Size consistency of a 2-RDM bound: the π electrons of thionyl imide with its N–S–O angle at 160°, far from a copy

A. Thionyl imide (HNOS, SMILES N=S=O), with its N–S–O angle set to 160°. Bond lengths in Å: N–S 1.52; S–O 1.44. We keep 4 electrons in 3 localized RHF/cc-pVDZ orbitals, and freeze the other 28. Filled in the mean field: 1 = p(O), 2 = π(N–S). Empty: 3 = π*(N–S–O).

B is a copy of A, with orbitals 4, 5 and 6.

H = Σ h_pq E_pq + ½ Σ (pq|rs)(E_pq E_rs − δ_qr E_ps), where E_pq = a_p†a_q + b_p†b_q, and a and b annihilate up and down electrons. Our bounds are for this finite model, defined by these rounded integrals, with h_pq = h_qp, (pq|rs) = (qp|rs) = (rs|pq) and all others zero. All energies are in millihartree.
h11 = −1687, h22 = −1472, h33 = −1257, h44 = −1687, h55 = −1472, h66 = −1257, h12 = −84, h13 = −49, h23 = 58, h45 = −84, h46 = −49, h56 = 58
(11|11) = 641, (11|22) = 252, (11|33) = 355, (22|22) = 472, (22|33) = 423, (33|33) = 429, (44|44) = 641, (44|55) = 252, (44|66) = 355, (55|55) = 472, (55|66) = 423, (66|66) = 429
(12|12) = 16, (13|13) = 83, (23|23) = 122, (45|45) = 16, (46|46) = 83, (56|56) = 122
(11|12) = 24, (11|13) = 136, (11|23) = −55, (22|12) = −22, (22|13) = −64, (22|23) = 56, (33|12) = −7, (33|13) = −22, (33|23) = 26, (44|45) = 24, (44|46) = 136, (44|56) = −55, (55|45) = −22, (55|46) = −64, (55|56) = 56, (66|45) = −7, (66|46) = −22, (66|56) = 26
(12|13) = 4, (12|23) = −40, (13|23) = −19, (45|46) = 4, (45|56) = −40, (46|56) = −19

A and B are so far apart that they don't interact, but we treat them as one system, with one electron removed, so N = 7. Does the error of a lower bound add over the two, and how cheaply can we bound the energy E of the lowest doublet to within 1, using no density matrix that covers a whole molecule? The variational 2-RDM (two-electron reduced density matrix) lower bound, or bootstrap, is a semidefinite program. Its unknowns are the one- and two-body moments (expectation values), and it minimizes ⟨H⟩ under conditions that the true state meets. The moments that it finds, the minimizer, need not be those of any state. They can be taken real, and averaged over spin rotations, the changes of orbitals' signs that leave H unchanged and a common phase of A's orbitals. For an open shell, averaging over rotations makes the program smaller but the bound weaker. We start with the sum rules ⟨N⟩ = 7, ⟨E_pq N⟩ = 7⟨E_pq⟩ and ⟨S²⟩ = ¾, and with ⟨O†O⟩ ≥ 0 for every O that removes two electrons (the P condition), adds two (Q) or moves one (G). At each step we try further conditions, going on to larger ones, up to a limit, if none gains much. We shortlist them by their results, and from that list keep the cheapest that meets the target, or else the cheapest that gains at least three quarters as much as the best.

For orbital 1, say, α1 = a1†a1, β1 = b1†b1, α1′ = 1 − α1, n1 = E11, m1 = 2 − n1, S1 is its spin, and z1, s1 and d1 project on zero, single and double occupation. A configuration lists the number of electrons in each orbital. The upper bound comes from a trial state, here an equal mixture of the two degenerate lowest doublet eigenvectors, at −8086.34. Its main configurations, with their weights rounded down, are 220210 25.1%, 210220 25.1%, 220120 17.9%, 120220 17.9%, 111220 1.7%, 220111 1.7%. Numbers are computed in floating point unless they are called proved. Proved bounds are rounded outwards. Unproved energies and gains can be off by 1 in their last digit, as we round them so that they add up. Working uses the printed numbers, an expectation value given without working uses the unrounded moments, and a 0 may be a small number rounded.

The best way to share the electrons is A with 3 electrons and spin ½, at −3825.456, and B with 4 electrons and spin 0, at −4260.887, or the reverse. On each alone, P, Q and G leave gaps of 1.34 and 0.00, which add up to 1.34. H has no terms that link A and B, so equally good minimizers can differ in the moments that do, and a difference or violation there may cost no energy.

Step 1. P, Q and G give −8156.87, which leaves a gap of 70.53. We show a few of the moments, rounded, in units of 10⁻³. We mostly pick ones that differ a lot from the trial state's, or that a test below depends on.
moment | meaning | trial state | minimizer
d3 | π*(N–S–O) of A doubly occupied | 32 | 78
m1n3 | holes in p(O) of A times electrons in π*(N–S–O) of A | 75 | 205
m2n3 | holes in π(N–S) of A times electrons in π*(N–S–O) of A | 149 | 273
m4n6 | holes in p(O) of B times electrons in π*(N–S–O) of B | 75 | 205
E32² | a pair from π(N–S) of A to π*(N–S–O) of A | −236 | −372
E65² | a pair from π(N–S) of B to π*(N–S–O) of B | −236 | −372
E31m1 | an electron from p(O) of A to π*(N–S–O) of A, times holes in p(O) of A | 42 | 74
Against the trial state, the minimizer changes the terms of H that move no electrons by +2.6. Among the others, it saves most on moving a pair from π(N–S) of A to π*(N–S–O) of A (−16.6), then a pair from π(N–S) of B to π*(N–S–O) of B (−16.6), then an electron from p(O) of A to π*(N–S–O) of A (−8.0).

From the trial state to the minimizer, A's mean number of electrons goes 3.5000 → 3.5000, its variance 0.2500 → 0.0525 and its squared spin 0.3750 → 0.3471. A's energy changes by −35.264, and B's by −35.264.

At each step we separately build a bound on each molecule's own energy, and may reserve a numbered test for one of them, even if other kinds of test promise more. To find the other numbered tests, we scan thousands of simple inequalities at the minimizer, and pick a few that it breaks, favouring short ones with a large estimated gain. For contrast, we sometimes add one that it meets.

Erdahl's T2 condition is ⟨O†O + OO†⟩ ≥ 0 for any sum O of products of a creator followed by two annihilators. The three-body terms cancel.
(1) This tests the amplitude for moving an electron from p(O) of A to π*(N–S–O) of A with the T2 operators u = b3†a1a3 and v = b1†a1a3, writing (u,v) for ⟨u†v + vu†⟩.
(u,u) = ⟨α1α3β3′ + α1′α3′β3⟩ = ⟨α3 − α1′α3 + α1′β3 − α3β3⟩ = 84 − 56 + 46 − 78 = −4, which is already impossible
(v,v) = ⟨α1β1′α3 + α1′β1α3′⟩ = ⟨α1′ − α1′β1′ − α1′α3 + β1′α3⟩ = 156 − 31 − 56 + 46 = 115
(u,v) = ⟨b3†b1α1′ − b3†b1α3⟩ = 37 − 4 = 33
For O = 4u − v, (O,O) = 16(−4) + 115 − 8(33) = −213, which is impossible. The trial state gives 121. Mixing in 213/334 ≈ 64% of the trial state would repair it, so alone it can close at most that much of the gap.

(2) X = m1 + m2 − n3, or 4 less the electrons in molecule A, takes integer values, so X² ≥ X.
⟨X⟩ = ⟨m1 + m2 − n3⟩ = 311 + 356 − 167 = 500
⟨X²⟩ = ⟨m1 + m2 + n3 + 2 z1 + 2 z2 + 2 d3 + 2 m1m2 − 2 m1n3 − 2 m2n3⟩ = 311 + 356 + 167 + 2(31) + 2(59) + 2(78) + 2(44) − 2(205) − 2(273) = 302
⟨½X(X − 1)⟩ = ½(302) − ½(500) = −99, which is impossible. The trial state gives 0.

(3) Let F be the part of H on molecule A.
Diagonalizing it for each number of electrons and spin that can occur there, and rounding down to eighths, shows that F is at least: (0, 0) 0, (1, ½) −1717.75, (2, 0) −2980.25, (2, 1) −2934, (3, ½) −3825.5, (3, 3/2) −3607, (4, 0) −4261, (4, 1) −4098.875, (5, ½) −4139.125, (6, 0) −3612.
With X = n1 + n2 + n3 − 3, it follows that F ≥ L = −3825.5 − 436 X. This is a subsystem constraint.
As plain numbers, the minimizer has ⟨F⟩ = −4078.44 and ⟨X⟩ = 0.5, so ⟨F − L⟩ = −4078.44 + 3825.5 + 436(0.5) = −34.94, which is impossible. The trial state gives 0.33.

T1 is like T2, but for products of three annihilators. Braces limit O to some orbitals. Three sets in braces give the orbitals for each of O's three factors. Doublet or quartet limits O to that spin. We can ask that a few orbitals have a positive reduced density matrix, with only the electron numbers and spins that the other orbitals can complete. Its higher moments are new unknowns, shared with any other condition on those orbitals. The Brillouin conditions are ⟨[H, E_pq]⟩ = 0, which holds in any eigenstate.
A condition's cost is its number of Lagrange multipliers: one for an equation or inequality, and r(r + 1)/2 for each spin block with r rows, which makes 2034 for P, Q and G. Its least eigenvalue is that of its matrix at the current minimizer, in the moments' units, with a row for each distinct product of operators. Its gain is the rise in the bound when we add it and solve again. A density matrix has a row for each allowed state. Higher moments are chosen to make the least eigenvalue as large as possible, even where kept conditions share them.
We usually include T1 or T2 on one whole molecule, drawn at random. To search for good orbitals for another condition, we estimate the gains of many choices, solve with up to three of the most promising, and list the best. Other candidates may just take the orbitals of a numbered test. In all we solve with 20 conditions, and list 11.
condition | cost | least eigenvalue | gain
(1) alone | 1 | – | 0.75
(2) alone | 1 | – | 48.03
(3) alone | 1 | – | 34.75
Brillouin conditions | 15 | – | 0.00
density matrix of {1,3} | 15 | −3.2 | 1.01
(2) for every choice of orbitals | 20 | – | 48.03
quartet T2 on {1,2,3} | 45 | −18 | 2.70
density matrix of {1,3,6} | 104 | −1.2 | 1.17
T1 on {1,2,3,4} | 220 | −50 | 38.34
T2 on {4,5,6} | 423 | −30 | 4.01
T2 on {3,4,5,6}†{4,5}{4,6} | 484 | −29 | 3.88
Nothing comes from the Brillouin conditions, since P, Q and G are the same in any orbitals, so that no rotation of the minimizer can lower its energy. We keep (2) alone, and the gap falls to 22.50.

Step 2.
moment | meaning | trial state | minimizer
d3 | π*(N–S–O) of A doubly occupied | 32 | 52
m1m2 | holes in p(O) of A times holes in π(N–S) of A | 40 | 115
m5n6 | holes in π(N–S) of B times electrons in π*(N–S–O) of B | 149 | 207
n3n6 | electrons in π*(N–S–O) of A times electrons in π*(N–S–O) of B | 11 | 154
E32² | a pair from π(N–S) of A to π*(N–S–O) of A | −236 | −319

A's mean number of electrons goes 3.5000 → 3.5000, its variance 0.2500 → 0.2500 and its squared spin 0.3750 → 0.3250. A's energy changes by −11.25, and B's by −11.25.

(4) X = β3 + β4′ + α5′ + β5′ − α6 − β6 takes integer values, so X(X − 1) ≥ 0.
⟨½X(X − 1)⟩ = ⟨α6 + β6 + β3β4′ + β3α5′ + β3β5′ − β3α6 − β3β6 + β4′α5′ + β4′β5′ − β4′α6 − β4′β6 + α5′β5′ − α5′α6 − β5′α6 − α5′β6 − β5′β6 + α6β6⟩ = 57 + 57 + 11 + 23 + 17 − 39 − 38 + 28 + 29 − 32 − 42 + 51 − 52 − 52 − 52 − 52 + 52 = −34, which is impossible. The trial state gives 23.7. So alone it can close at most 34/57.7 ≈ 59% of the gap.

(5) W = 3 S1·S3 − S3·S5 vanishes unless π*(N–S–O) of A has an unpaired electron. If only orbital 1 has one too, W ≥ −9/4, and if only 5 has, W ≥ −¼. If both have, W is ½ in the quartet and −½ ± ½√13 in the doublets. So, rounding down, W ≥ −(19/8) s3.
⟨(19/8) s3 + 3 S1·S3 − S3·S5⟩ = (19/8)(10) + 3(−15) − 8 = −29.25, which is impossible. The trial state gives 55. So alone it can close at most 29.25/84.25 ≈ 35% of the gap.

We solve with 16 conditions, and list 10.
condition | cost | least eigenvalue | gain
(5) alone | 1 | – | 0.44
(4) alone | 1 | – | 1.32
(2) for every choice of orbitals | 20 | – | 0.00
quartet T2 on {1,2,3} | 45 | −18 | 3.41
density matrix of {1,3,5} | 104 | −1.2 | 1.51
density matrix of {1,3,6} | 104 | −1.0 | 1.57
T1 on {1,2,3,5} | 220 | −27 | 8.98
T2 on {1,2,3} | 423 | −29 | 8.01
quartet T2 on {3,5,6}†{1,4,5,6}{3,4,5,6} | 465 | −21 | 4.25
T2 on {1,3,5,6}†{4,5}{4,6} | 484 | −36 | 6.01
The last addition has cut the gain of (2) for every choice of orbitals from 48.03 to 0.00. We keep T1 on {1,2,3,5}, and the gap falls to 13.52.

Step 3.
moment | meaning | trial state | minimizer
d6 | π*(N–S–O) of B doubly occupied | 32 | 51
m4 | holes in p(O) of B | 239 | 304
n3n6 | electrons in π*(N–S–O) of A times electrons in π*(N–S–O) of B | 11 | 117
E64 | an electron from p(O) of B to π*(N–S–O) of B | −82 | −101
E32² | a pair from π(N–S) of A to π*(N–S–O) of A | −236 | −275

A's mean number of electrons goes 3.5000 → 3.5972, its variance 0.2500 → 0.2406 and its squared spin 0.3750 → 0.3021. A's energy changes by −44.18, and B's by +30.66.

(6) The spin of p(O) of B can couple to π*(N–S–O) of B only while that holds one electron, and S4·S6 is −¾ in a singlet and ¼ in a triplet. So S4·S6 ≥ −¾ s6.
⟨¾ s6 + S4·S6⟩ = ¾(11) + (−18) = −9.75, which is impossible. The trial state gives 16.6.

(7) This tests the amplitude for moving an electron from π(N–S) of B to π*(N–S–O) of B with the T2 operators u = b6†a4a6, v = b6†a5a6 and w = b5†a5a6.
(u,u) = ⟨α4α6β6′ + α4′α6′β6⟩ = ⟨α6 − α4′α6 + α4′β6 − α6β6⟩ = 57 − 44 + 32 − 51 = −6, which is already impossible
(v,v) = ⟨α5α6β6′ + α5′α6′β6⟩ = ⟨α6 − α5′α6 + α5′β6 − α6β6⟩ = 57 − 53 + 52 − 51 = 5
(w,w) = ⟨α5β5′α6 + α5′β5α6′⟩ = ⟨α5′ − α5′β5′ − α5′α6 + β5′α6⟩ = 203 − 52 − 53 + 52 = 150
(u,v) = ⟨a5†a4α6 − a5†a4β6⟩ = 7 − (−1) = 8
(u,w) = ⟨−a5†b6†b5a4⟩ = −19
(v,w) = ⟨b6†b5α5′ − b6†b5α6⟩ = 39 − 0 = 39
For O = 4u − 3v + w, (O,O) = 16(−6) + 9(5) + 150 − 24(8) + 8(−19) − 6(39) = −479, which is impossible. The trial state gives 65.

(8) Let F be the part of H on molecule A.
Diagonalizing it for each number of electrons and spin that can occur there shows that F is at least: (0, 0) 0, (1, ½) −1717.75, (2, 0) −2980.25, (2, 1) −2934, (3, ½) −3825.5, (3, 3/2) −3607, (4, 0) −4261, (4, 1) −4098.875, (5, ½) −4139.125, (6, 0) −3612.
With X = n1 + n2 + n3 − 4 and T = S1 + S2 + S3, it follows that F ≥ L = −4262 − 171 X + 210 X² + 73 T².
As plain numbers, the minimizer has ⟨F⟩ = −4087.35, ⟨X⟩ = −0.4028, ⟨X²⟩ = 0.4028 and ⟨T²⟩ = 0.3021, so ⟨F − L⟩ = −4087.35 + 4262 + 171(−0.4028) − 210(0.4028) − 73(0.3021) ≈ −0.87, which is impossible. The trial state gives 0.95. So alone it can close at most 0.87/1.82 ≈ 48% of the gap.

We solve with 19 conditions, and list 12.
condition | cost | least eigenvalue | gain
(8) alone | 1 | – | 0.86
(7) alone | 1 | – | 2.68
Brillouin conditions | 15 | – | 0.00
density matrix of {4,6} | 15 | −3.5 | 1.62
quartet T2 on {5,6}†{4,6}{5,6} | 21 | −19 | 3.61
(6) for every choice of orbitals | 30 | – | 0.59
T1 on {4,5,6} | 37 | −23 | 9.66
quartet T2 on {4,5,6} | 45 | −21 | 4.06
density matrix of {2,4,6} | 104 | −0.89 | 1.66
(7) for every choice of orbitals | 120 | – | 2.68
T2 on {5,6}†{4,5}{4,6} | 126 | −19 | 4.52
T1 on {1,4,5,6} | 220 | −23 | 9.66
We keep T1 on {4,5,6}, and the gap falls to 3.86.

Step 4. The unit is now 10⁻⁴.
moment | meaning | trial state | minimizer
m4m5 | holes in p(O) of B times holes in π(N–S) of B | 401 | 471
n3m4 | electrons in π*(N–S–O) of A times holes in p(O) of B | 230 | 715
n3n6 | electrons in π*(N–S–O) of A times electrons in π*(N–S–O) of B | 107 | 818
E32² | a pair from π(N–S) of A to π*(N–S–O) of A | −2359 | −2563
E65² | a pair from π(N–S) of B to π*(N–S–O) of B | −2359 | −2563
Against the trial state, the minimizer changes the terms of H that move no electrons by +2.0. Among the others, it saves most on moving a pair from π(N–S) of A to π*(N–S–O) of A (−2.5), then a pair from π(N–S) of B to π*(N–S–O) of B (−2.5), then a pair from p(O) of A to π*(N–S–O) of A (−1.1).

A's mean number of electrons goes 3.5000 → 3.5000, its variance 0.2500 → 0.2500 and its squared spin 0.3750 → 0.3750. A's energy changes by −1.93, and B's by −1.93.

(9) Let F be the part of H on molecule B.
Diagonalizing it for each number of electrons and spin that can occur there shows that F is at least: (0, 0) 0, (1, ½) −1717.75, (2, 0) −2980.25, (2, 1) −2934, (3, ½) −3825.5, (3, 3/2) −3607, (4, 0) −4261, (4, 1) −4098.875, (5, ½) −4139.125, (6, 0) −3612.
With X = n4 + n5 + n6 − 3 and T = S4 + S5 + S6, it follows that F ≥ L = −3881 − 591 X + 210 X² + 73 T².
As plain numbers, the minimizer has ⟨F⟩ = −4045.1, ⟨X⟩ = 0.5, ⟨X²⟩ = 0.5 and ⟨T²⟩ = 0.375, so ⟨F − L⟩ = −4045.1 + 3881 + 591(0.5) − 210(0.5) − 73(0.375) = −0.975, which is impossible. The trial state gives 0.95. So alone it can close at most 0.975/1.925 ≈ 51% of the gap.

T2′ extends T2 by letting each of its two squares add its own single annihilators, on any of the same orbitals, to O.
We solve with 21 conditions, and list 11.
condition | cost | least eigenvalue | gain
(9) alone | 1 | – | 0.97
Brillouin conditions | 15 | – | 0.00
quartet T2 on {4,5,6} | 45 | −5.8 | 0.01
density matrix of {1,2,4} | 104 | 1.7 | 0.00
T1 on {1,4,5,6} | 220 | 0 | 0.00
T1 on {1,2,3,4} | 220 | 0 | 0.00
quartet T2 on {1,4,5,6} | 300 | −5.9 | 0.01
T2 on {1,2,3} | 423 | −19 | 0.29
T2 on {4,5,6} | 423 | −19 | 0.29
T2′ on {1,2,3} | 606 | −51 | 1.74
T1 on {1,2,3,4,5} | 875 | 0 | 0.00
We keep T2′ on {1,2,3}, and the gap falls to 2.12.

Step 5.
moment | meaning | trial state | minimizer
m2n6 | holes in π(N–S) of A times electrons in π*(N–S–O) of B | 353 | 700
n3m4 | electrons in π*(N–S–O) of A times holes in p(O) of B | 230 | 740
n3n6 | electrons in π*(N–S–O) of A times electrons in π*(N–S–O) of B | 107 | 768
E64² | a pair from p(O) of B to π*(N–S–O) of B | −1449 | −1585
E65² | a pair from π(N–S) of B to π*(N–S–O) of B | −2359 | −2554

A's mean number of electrons goes 3.5000 → 3.5045, its variance 0.2500 → 0.2500 and its squared spin 0.3750 → 0.3750. A's energy changes by −2.16, and B's by +0.04.

We solve with 13 conditions, and list 7.
condition | cost | least eigenvalue | gain
(9) alone | 1 | – | 0.92
density matrix of {1,2,4} | 104 | 1.2 | 0.00
quartet T2 on {1,4,5,6} | 300 | −6.1 | 0.01
T2 on {4,5,6}†{4,5}{4,5,6} | 345 | −11 | 0.08
T2 on {1,2,3} | 423 | 0 | 0.00
quartet T2 on {4,5,6}†{1,4,5,6}{2,4,5,6} | 465 | −5.9 | 0.01
T1 on {1,2,3,4,5} | 875 | 0 | 0.00
We keep (9) alone, and the gap falls to 1.20.

Step 6.
moment | meaning | trial state | minimizer
m2 | holes in π(N–S) of A | 3642 | 5122
m4 | holes in p(O) of B | 2394 | 1372
m5 | holes in π(N–S) of B | 3642 | 2174
E21 | an electron from p(O) of A to π(N–S) of A | 2430 | 3505
E31 | an electron from p(O) of A to π*(N–S–O) of A | −816 | −1057

A's mean number of electrons goes 3.5000 → 3.2443, its variance 0.2500 → 0.1846 and its squared spin 0.3750 → 0.5688. A's energy changes by +111.17, and B's by −112.37.

(10) The spin of π*(N–S–O) of B can't pair fully with π*(N–S–O) of A and p(O) of B at once. They have spin j ≤ 1, and its product with a spin ½ is at least −(j + 1)/2. So S6·(S3 + S4) ≥ −s6.
⟨s6 + S3·S6 + S4·S6⟩ = 198 + (−4) + (−64) = 130, so it holds. The trial state gives 264.

We solve with 16 conditions, and list 9.
condition | cost | least eigenvalue | gain
T1 on {1,2,3} | 37 | 0 | 0.00
density matrix of {1,2,4} | 104 | 0.69 | 0.00
T2 on {4,5,6}†{4,5}{4,5,6} | 345 | −4.4 | 0.00
T2′ on {4,5,6} | 606 | −44 | 0.82
density matrix of {1,2,4,5} | 846 | −0.22 | 0.00
T1 on {1,2,4,5,6} | 875 | −6.4 | 0.00
quartet T2 on {1,2,3,4,5} | 1275 | −5.0 | 0.00
T2 on {3,4,5,6}†{4,5,6}{3,4,5,6} | 2130 | −30 | 0.00
all of T1 | 2695 | −6.8 | 0.00
We keep T2′ on {4,5,6}, and the gap falls to 0.38.

In place of our additions, the density matrices of {1,2,3} and {4,5,6} would treat each molecule exactly, cost 208 and leave 0.00. Since H conserves A's number of electrons, we could also fix it with further sum rules, and take the least of the bounds for all possible numbers. For those nearest the trial state's, P, Q and G alone then give −7119.34 for 2, −8089.17 for 3, −8089.17 for 4 and −7119.34 for 5.

Our six additions cost 1471, and meet the target. Leaving out each addition in turn would lose 3.60, 0.27, 0.27, 1.74, 0.00 and 0.82. So T1 on {1,2,3,5}, the costliest that the target can spare, could now be dropped, which would save 220 and leave a gap of 0.65. For comparison, P, Q and G would leave 4.21 with all of T1 at a cost of 2695, or 53.94 with all of T2′ at a cost of 30201.

For the member of the multiplet with Sz = S, which S₊ annihilates, instead of the average over rotations, P, Q and G alone would cost 5772 and leave an energy gap of 46.96.

For the conditions that we kept, the Lagrange multipliers write H as a constant plus terms with nonnegative expectation values (a sum-of-squares certificate, too long to print). Rounding them and the trial state, checking in exact arithmetic and rounding the result outwards proves −8086.73 ≤ E ≤ −8086.34.
Evaluating the certificate in the trial state shows where the remaining gap is, rounded so as to add up: 0.12 in Q, 0.01 in T1 on {1,2,3,5}, 0.01 in T1 on {4,5,6}, 0.12 in T2′ on {1,2,3} and 0.12 in T2′ on {4,5,6}. The other conditions have under 0.01 each.